Bounds from the relative motion of a pair: 3 spin-polarized electrons in a 2D trap at coupling 7

In the 2D continuum and in oscillator units, 3 spin-polarized electrons have H = Σ (pᵢ² + rᵢ²)/2 + Σ 7/rᵢⱼ, with three pairs. Bound the lowest energy E.

Final and intermediate bounds are rounded outwards (lower ones down, upper ones up), with their coefficients rounded in the safe direction. Gaps come from the printed bounds.

1. Hall and Post's identity. Σ pᵢ² = ((Σ pᵢ)² + Σ (pᵢ − pⱼ)²)/3, and the same holds for positions. So H is the centre of mass, at 1, plus 2/3 of a sum over pairs of h = −∇² + r²/4 + 21/(2r). All 3 pairs are odd in r.

2. The pair. If φu > 0 and Q = r(h − ε)(φu)/φ ≥ 0, then h ≥ ε at that angular momentum, by Barta's inequality. The polynomial u is the series solution of Q = 0, cut off and rounded down.
Odd pairs are lowest at ℓ = 1.
ε = 6.3, φ = r·exp(−0.125r²): Q = −ru″ − (3 − 0.5r²)u′ + (10.5 − 5.3r + 0.1875r³)u.
Then u = 1 + 3.5r gives Q ≥ 31.4r − 16.8r² + 0.187r³ + 0.656r⁴ ≥ r(r − 2.83)²(3.899 + 0.656r), term by term.
ε = 6.53, φ = r·exp(−0.185r²): Q = −ru″ − (3 − 0.74r²)u′ + (10.5 − 5.05r + 0.1131r³)u.
Then u = 1 + 3.5r + 3.96r² gives Q ≥ 0.02r + 26.49r² − 14.03r³ + 0.3958r⁴ + 0.4478r⁵ ≥ r²(r − 2.951)²(3.0387 + 0.4478r), term by term.
ε = 6.65, φ = r·exp(−0.225r²): Q = −ru″ − (3 − 0.9r²)u′ + (10.5 − 4.85r + 0.0475r³)u.
Then u = 1 + 3.5r + 3.987r² + 1.869r³ gives Q ≥ 0.004r + 0.0035r² + 7.5116r³ − 3.8521r⁴ + 0.18938r⁵ + 0.088777r⁶ ≥ r³(r − 3.16)²(0.7504 + 0.088777r), term by term.
ε = 6.696, φ = r·exp(−0.245r²): Q = −ru″ − (3 − 0.98r²)u′ + (10.5 − 4.736r + 0.0099r³)u.
Then u = 1 + 3.5r + 4.001r² + 1.924r³ + 0.3793r⁴ gives Q ≥ 0.006r + 0.0045r² + 0.001924r³ + 0.56179r⁴ − 0.26990r⁵ + 0.019047r⁶ + 0.0037550r⁷ ≥ r⁴(r − 3.5)²(0.0453 + 0.0037550r), term by term.
The first polynomial gives E ≥ 1 + 2·6.3 = 13.6, and the last E ≥ 1 + 2·6.696 = 14.392.

3. A trial state. Fill the unit oscillator's orbitals, labelled by right and left circular quanta: (0,0) (1,0) (0,1) for all spins parallel. The pair distribution follows from the form factors ⟨a|e^(ik·r)|b⟩, quoted without e^(−x/2), where x = k²/2. Each mode contributes the Laguerre polynomial Lₙ(y) on the diagonal, and the squared modulus (m!/n!)y^(n−m)[Lₘ^(n−m)(y)]² between m < n quanta, with y = x/2. The squared form factors between different orbitals are x/2 for (0,0)(1,0), (0,0)(0,1); x²/4 for (1,0)(0,1).
The diagonal form factors sum to 3 − x, whose square is 9 − 6x + x².
Exchange removes the sum of all squared moduli, 3 + x².
Halving the rest, Σ⟨e^(ik·rᵢⱼ)⟩ = (3 − 3x)e^(−x). By Fourier transformation, xʲe^(−x) adds to ⟨rˢ⟩ the Gaussian's value times (−s/2)(1 − s/2)…(j − 1 − s/2).
In Σ⟨1/rᵢⱼ⟩ the powers of x count as 1, 1/2 times √(π/2), which gives (3 − 3/2)·√(π/2) ≤ 1.8800.
No particle can lose a quantum, so the centre of mass is in its ground state, and the relative motion has the oscillator energy 2 + 2 = 4, half of it kinetic.

4. The upper bound. Stretching only the relative coordinates by t gives ⟨H⟩ ≤ 1 + 2/t² + 2t² + 13.16/t. At t = 1.58, E ≤ 15.124.

Result: 14.392 ≤ E ≤ 15.124. Relative to the trial energy's rise above the free level, 15.124 − 5 = 10.124, the gaps are 15.1% (first polynomial) and 7.2% (last polynomial). The pair's numerical solution, which guided each ε, would raise 14.392 to 14.413 (uncertified).

Second case. 3 spin-polarized electrons have H = Σ (pᵢ² + rᵢ²)/2 + Σ 10/rᵢⱼ, with three pairs.

1. Hall and Post's identity. Σ pᵢ² = ((Σ pᵢ)² + Σ (pᵢ − pⱼ)²)/3, and the same holds for positions. So H is the centre of mass, at 1, plus 2/3 of a sum over pairs of h = −∇² + r²/4 + 15/r. All 3 pairs are odd in r.

2. The pair.
Odd pairs are lowest at ℓ = 1.
ε = 7.8, φ = r·exp(−0.13r²): Q = −ru″ − (3 − 0.52r²)u′ + (15 − 6.76r + 0.1824r³)u.
Then u = 1 + 5r gives Q ≥ 68.24r − 31.2r² + 0.1824r³ + 0.912r⁴ ≥ r(r − 3.311)²(6.2216 + 0.912r), term by term.
ε = 8.04, φ = r·exp(−0.19r²): Q = −ru″ − (3 − 0.76r²)u′ + (15 − 6.52r + 0.1056r³)u.
Then u = 1 + 5r + 8.5r² + 6.5r³ gives Q ≥ 0.48r + 1.2r² + 55.1r³ − 27.1r⁴ + 0.897r⁵ + 0.686r⁶ ≥ r³(r − 3.22)²(5.314 + 0.686r), term by term.
ε = 8.15, φ = r·exp(−0.22r²): Q = −ru″ − (3 − 0.88r²)u′ + (15 − 6.39r + 0.0564r³)u.
Then u = 1 + 5r + 8.57r² + 6.73r³ + 2.55r⁴ gives Q ≥ 0.05r + 0.05r² + 0.1273r³ + 13.29r⁴ − 6.836r⁵ + 0.3795r⁶ + 0.1438r⁷ ≥ r⁴(r − 3.198)²(1.2992 + 0.1438r), term by term.
The first polynomial gives E ≥ 1 + 2·7.8 = 16.6, and the last E ≥ 1 + 2·8.15 = 17.3.

3. A trial state. As in the last case.

4. The upper bound. Stretching only the relative coordinates by t gives ⟨H⟩ ≤ 1 + 2/t² + 2t² + 18.8/t. At t = 1.74, E ≤ 18.53.

Result: 17.3 ≤ E ≤ 18.53. Relative to the trial energy's rise above the free level, 18.53 − 5 = 13.53, the gaps are 14.3% (first polynomial) and 9.1% (last polynomial). The pair's numerical solution would raise 17.3 to 17.42 (uncertified).

Third case. 3 spin-polarized electrons have H = Σ (pᵢ² + rᵢ²)/2 + Σ 20/rᵢⱼ, with three pairs.

1. Hall and Post's identity. Σ pᵢ² = ((Σ pᵢ)² + Σ (pᵢ − pⱼ)²)/3, and the same holds for positions. So H is the centre of mass, at 1, plus 2/3 of a sum over pairs of h = −∇² + r²/4 + 30/r. All 3 pairs are odd in r.

2. The pair.
Odd pairs are lowest at ℓ = 1.
ε = 11.7, φ = r·exp(−0.05r²): Q = −ru″ − (3 − 0.2r²)u′ + (30 − 11.3r + 0.24r³)u.
Then u = 1 + 10r gives Q ≥ 288r − 111r² + 0.24r³ + 2.4r⁴ ≥ r(r − 3.894)²(18.931 + 2.4r), term by term.
ε = 12.0, φ = r·exp(−0.125r²): Q = −ru″ − (3 − 0.5r²)u′ + (30 − 11r + 0.1875r³)u.
Then u = 1 + 10r + 36r² + 65r³ gives Q ≥ r + 1590r³ − 616r⁴ + 6.75r⁵ + 12.1r⁶ ≥ r³(r − 3.938)²(102.04 + 12.1r), term by term.
ε = 12.14, φ = r·exp(−0.16r²): Q = −ru″ − (3 − 0.64r²)u′ + (30 − 10.86r + 0.1476r³)u.
Then u = 1 + 10r + 36r² + 65r³ + 66r⁴ gives Q ≥ 1.14r + 2.8r² + 21.2r³ + 1400r⁴ − 543r⁵ + 9.59r⁶ + 9.74r⁷ ≥ r⁴(r − 4.0)²(87.5 + 9.74r), term by term.
ε = 12.33, φ = r·exp(−0.21r²): Q = −ru″ − (3 − 0.84r²)u′ + (30 − 10.65r + 0.0736r³)u.
Then u = 1 + 10r + 36.1r² + 65.6r³ + 68.5r⁴ + 43.4r⁵ + 16.7r⁶ gives Q ≥ 0.55r + 0.9r² + 0.2566r³ + 3.408r⁴ + 3.691r⁵ + 225.8r⁶ − 88.65r⁷ + 3.194r⁸ + 1.229r⁹ ≥ r⁶(r − 4.114)²(13.306 + 1.229r), term by term.
The first polynomial gives E ≥ 1 + 2·11.7 = 24.4, and the last E ≥ 1 + 2·12.33 = 25.66.

3. A trial state. As in the last case.

4. The upper bound. Stretching only the relative coordinates by t gives ⟨H⟩ ≤ 1 + 2/t² + 2t² + 37.6/t. At t = 2.14, E ≤ 28.17.

Result: 25.66 ≤ E ≤ 28.17. Relative to the trial energy's rise above the free level, 28.17 − 5 = 23.17, the gaps are 16.3% (first polynomial) and 10.8% (last polynomial). The pair's numerical solution would raise 25.66 to 25.85 (uncertified).